A self-gravitating Bose mixture of 3 + 5 particles with masses 1 and 2

In the 3D continuum (ħ = 1), 3 bosons A of mass 1 and 5 bosons B of mass 2 attract through −g/r, with g = 1 for AA, 4 for BB and 2 for AB. Bound the lowest energy E at zero total momentum.

Final and intermediate bounds are rounded outwards (lower ones down, upper ones up). Gaps come from the printed bounds.

1. Sharing the kinetic energy. Give like pairs k = (pᵢ − pⱼ)/2, and unlike ones, with i in A, k = xpᵢ − ypⱼ, where x + y = 1. Each k is conjugate to its pair's separation, so if the kinetic energy is Σ ak², H is a sum of hydrogen atoms, each at least −g²/(4a). Let S and S′ be each species' sum of p², and ±Q its total momentum. Then Σ k² is (3S − Q²)/4 over AA, (5S′ − Q²)/4 over BB, and 5x²S + 3y²S′ + 2xyQ² over AB. Matching the kinetic energy fixes the three a. The best x below comes from a scan.
x = 1/2: (21/64)(3S − Q²)/4 + (5/64)(5S′ − Q²)/4 + (13/64)(5S/4 + 3S′/4 + Q²/2) = S/2 + S′/4,
so E ≥ −(3·1²/(21/64) + 10·4²/(5/64) + 15·2²/(13/64))/4 = −53520/91 ≥ −588.2.
x = 2/3: (2/13)(3S − Q²)/4 + (2/13)(5S′ − Q²)/4 + (9/52)(20S/9 + S′/3 + 4Q²/9) = S/2 + S′/4,
so E ≥ −(3·1²/(2/13) + 10·4²/(2/13) + 15·2²/(9/52))/4 = −8437/24 ≥ −351.6.
x = 3/4: (7/108)(3S − Q²)/4 + (19/108)(5S′ − Q²)/4 + (13/81)(45S/16 + 3S′/16 + 3Q²/8) = S/2 + S′/4,
so E ≥ −(3·1²/(7/108) + 10·4²/(19/108) + 15·2²/(13/81))/4 ≥ −332.5.

2. Local energy. For ψ > 0, E is at least the least Hψ/ψ (Barta). Take a product of e^(−cr) over pairs, with c = μg and μ the reduced mass. Every 1/r cancels, each pair leaves −c²/(2μ), and each angle leaves −w cos θ, with w the product of the corner's two c over its mass. Maximize each triangle's three angles together. With unit vectors eᵢ along the opposite sides, taken round the triangle, Σ wᵢ cos θᵢ = w₁w₂w₃(Σ 1/wᵢ² − |Σ eᵢ/wᵢ|²)/2. Drop the square, unless one 1/w outweighs the other two: then the maximum is on a line, the two larger w less the smallest. Here c = 1/2 for AA, 4 for BB and 4/3 for AB, and the pairs leave −3·(1/4) − 10·8 − 15·(4/3) = −403/4.
One triangle AAA: w = 1/4, 1/4, 1/4 give at most 3·(1/4)/2 = 0.375
15 triangles AAB: w = 2/3, 2/3, 8/9 give at most ((8/9)·(2/3)/(2/3) + (8/9)·(2/3)/(2/3) + (2/3)·(2/3)/(8/9))/2 ≤ 1.139
30 triangles ABB: w = 16/9, 8/3, 8/3 give at most ((8/3)·(8/3)/(16/9) + (8/3)·(16/9)/(8/3) + (8/3)·(16/9)/(8/3))/2 ≤ 3.778
Ten triangles BBB: w = 8, 8, 8 give at most 3·8/2 = 12
So E ≥ −403/4 − 0.375 − 15·1.139 − 30·3.778 − 10·12 ≥ −351.6.

3. Product states. Any state bounds E from above, by −V²/(4T) after the best dilation, where V is its attraction and T its kinetic energy less the centre of mass's. N particles of mass m add N(1/m − 1/13)⟨p²⟩/2 to T. Clouds from e^(−ar) and e^(−br) have ⟨1/r₁₂⟩ = ab(a² + 3ab + b²)/(a + b)³, which is 5a/8 at a = b. For e^(−ar²/2) and e^(−br²/2) it's 2√(ab/(π(a + b))). T is 18/13 of an A's ⟨p²⟩ plus 55/52 of a B's.
With A in e^(−r) and B in e^(−2r), T = 18/13 + (55/52)·4 = 73/13 and V = 3·5·1/8 + 40·5·2/8 + 30·2·(1² + 3·2 + 2²)/3³ ≥ 76.319. So E ≤ −76.319²/(4·(73/13)) ≤ −259.3.
With A in e^(−r²) and B in e^(−7r²/2), T = 1.5·((18/13)·2 + (55/52)·7) = 1587/104 and V = (2/√π)(3·√1 + 40·√(7/2) + 30·√(14/9)) ≥ 130.04. So E ≤ −130.04²/(4·(1587/104)) ≤ −277.0.

Result: −332.5 ≤ E ≤ −277.0. Relative to the trial state's total binding, 277.0, the gaps are 112% (shared kinetic energy at x = 1/2), 26.9% (shared kinetic energy at x = 2/3), 20.0% (shared kinetic energy at x = 3/4) and 26.9% (local energy). Alone, each species' energy is at least −N²(N − 1)mg²/16 (Hall–Post), or −9/8 − 200 in all, so mixing gains at least 75.8.

Second case. 3 bosons A of mass 1 and 5 bosons B of mass 2 attract through −g/r, with g = 1 for AA, 1 for BB and 1 for AB.

1. Sharing the kinetic energy.
x = 1/2: (21/64)(3S − Q²)/4 + (5/64)(5S′ − Q²)/4 + (13/64)(5S/4 + 3S′/4 + Q²/2) = S/2 + S′/4,
so E ≥ −(3·1²/(21/64) + 10·1²/(5/64) + 15·1²/(13/64))/4 = −4800/91 ≥ −52.75.
x = 2/3: (2/13)(3S − Q²)/4 + (2/13)(5S′ − Q²)/4 + (9/52)(20S/9 + S′/3 + 4Q²/9) = S/2 + S′/4,
so E ≥ −(3·1²/(2/13) + 10·1²/(2/13) + 15·1²/(9/52))/4 = −1027/24 ≥ −42.80.
x = 5/8: (229/1156)(3S − Q²)/4 + (161/1156)(5S′ − Q²)/4 + (52/289)(125S/64 + 27S′/64 + 15Q²/32) = S/2 + S′/4,
so E ≥ −(3·1²/(229/1156) + 10·1²/(161/1156) + 15·1²/(52/289))/4 ≥ −42.58.

2. Local energy. Here c = 1/2 for AA, 1 for BB and 2/3 for AB, and the pairs leave −3·(1/4) − 10·(1/2) − 15·(1/3) = −43/4.
One triangle AAA: w = 1/4, 1/4, 1/4 give at most 3·(1/4)/2 = 0.375
15 triangles AAB: w = 1/3, 1/3, 2/9 give at most ((1/3)·(1/3)/(2/9) + (1/3)·(2/9)/(1/3) + (1/3)·(2/9)/(1/3))/2 ≤ 0.4723
30 triangles ABB: w = 4/9, 1/3, 1/3 give at most ((4/9)·(1/3)/(1/3) + (4/9)·(1/3)/(1/3) + (1/3)·(1/3)/(4/9))/2 ≤ 0.5695
Ten triangles BBB: w = 1/2, 1/2, 1/2 give at most 3·(1/2)/2 = 0.75
So E ≥ −43/4 − 0.375 − 15·0.4723 − 30·0.5695 − 10·0.75 ≥ −42.80.

3. Product states. T is 18/13 of an A's ⟨p²⟩ plus 55/52 of a B's.
With A in e^(−5r) and B in e^(−7r), T = (18/13)·25 + (55/52)·49 = 4495/52 and V = 3·5·5/8 + 10·5·7/8 + 15·5·7·(5² + 3·5·7 + 7²)/12³ ≥ 107.50. So E ≤ −107.50²/(4·(4495/52)) ≤ −33.42.
With A in e^(−5r²/2) and B in e^(−9r²/2), T = 1.5·((18/13)·5 + (55/52)·9) = 2565/104 and V = (2/√π)(3·√(5/2) + 10·√(9/2) + 15·√(45/14)) ≥ 59.634. So E ≤ −59.634²/(4·(2565/104)) ≤ −36.04.

Result: −42.58 ≤ E ≤ −36.04. Relative to the trial state's total binding, 36.04, the gaps are 46.4% (shared kinetic energy at x = 1/2), 18.8% (shared kinetic energy at x = 2/3), 18.1% (shared kinetic energy at x = 5/8) and 18.8% (local energy). Alone, each species' energy is at least −N²(N − 1)mg²/16 (Hall–Post), or −9/8 − 25/2 in all, so mixing gains at least 22.41.

Third case. 3 bosons A of mass 1 and 5 bosons B of mass 2 attract through −g/r, with g = 1 for AA, 1 for BB and 2 for AB.

1. Sharing the kinetic energy.
x = 1/2: (21/64)(3S − Q²)/4 + (5/64)(5S′ − Q²)/4 + (13/64)(5S/4 + 3S′/4 + Q²/2) = S/2 + S′/4,
so E ≥ −(3·1²/(21/64) + 10·1²/(5/64) + 15·2²/(13/64))/4 = −9840/91 ≥ −108.2.
x = 2/3: (2/13)(3S − Q²)/4 + (2/13)(5S′ − Q²)/4 + (9/52)(20S/9 + S′/3 + 4Q²/9) = S/2 + S′/4,
so E ≥ −(3·1²/(2/13) + 10·1²/(2/13) + 15·2²/(9/52))/4 = −2587/24 ≥ −107.8.
x = 0.57: (14623/57132)(3S − Q²)/4 + (6619/57132)(5S′ − Q²)/4 + (8125/42849)(1.6245S + 0.5547S′ + 0.4902Q²) = S/2 + S′/4,
so E ≥ −(3·1²/(14623/57132) + 10·1²/(6619/57132) + 15·2²/(8125/42849))/4 ≥ −103.7.

2. Local energy. Here c = 1/2 for AA, 1 for BB and 4/3 for AB, and the pairs leave −3·(1/4) − 10·(1/2) − 15·(4/3) = −103/4.
One triangle AAA: w = 1/4, 1/4, 1/4 give at most 3·(1/4)/2 = 0.375
15 triangles AAB: w = 2/3, 2/3, 8/9 give at most ((8/9)·(2/3)/(2/3) + (8/9)·(2/3)/(2/3) + (2/3)·(2/3)/(8/9))/2 ≤ 1.139
30 triangles ABB: w = 16/9, 2/3, 2/3 give at most ((16/9)·(2/3)/(2/3) + (16/9)·(2/3)/(2/3) + (2/3)·(2/3)/(16/9))/2 ≤ 1.903
Ten triangles BBB: w = 1/2, 1/2, 1/2 give at most 3·(1/2)/2 = 0.75
So E ≥ −103/4 − 0.375 − 15·1.139 − 30·1.903 − 10·0.75 = −107.8.

3. Product states. T is 18/13 of an A's ⟨p²⟩ plus 55/52 of a B's.
With A in e^(−4r) and B in e^(−5r), T = (18/13)·16 + (55/52)·25 = 2527/52 and V = 3·5·4/8 + 10·5·5/8 + 30·4·5·(4² + 3·4·5 + 5²)/9³ ≥ 121.87. So E ≤ −121.87²/(4·(2527/52)) ≤ −76.4.
With A in e^(−r²) and B in e^(−3r²/2), T = 1.5·((18/13)·2 + (55/52)·3) = 927/104 and V = (2/√π)(3·√1 + 10·√(3/2) + 30·√1.2) ≥ 54.287. So E ≤ −54.287²/(4·(927/104)) ≤ −82.6.

Result: −103.7 ≤ E ≤ −82.6. Relative to the trial state's total binding, 82.6, the gaps are 31.0% (shared kinetic energy at x = 1/2), 30.5% (shared kinetic energy at x = 2/3), 25.5% (shared kinetic energy at x = 0.57) and 30.5% (local energy). Alone, each species' energy is at least −N²(N − 1)mg²/16 (Hall–Post), or −9/8 − 25/2 in all, so mixing gains at least 68.9.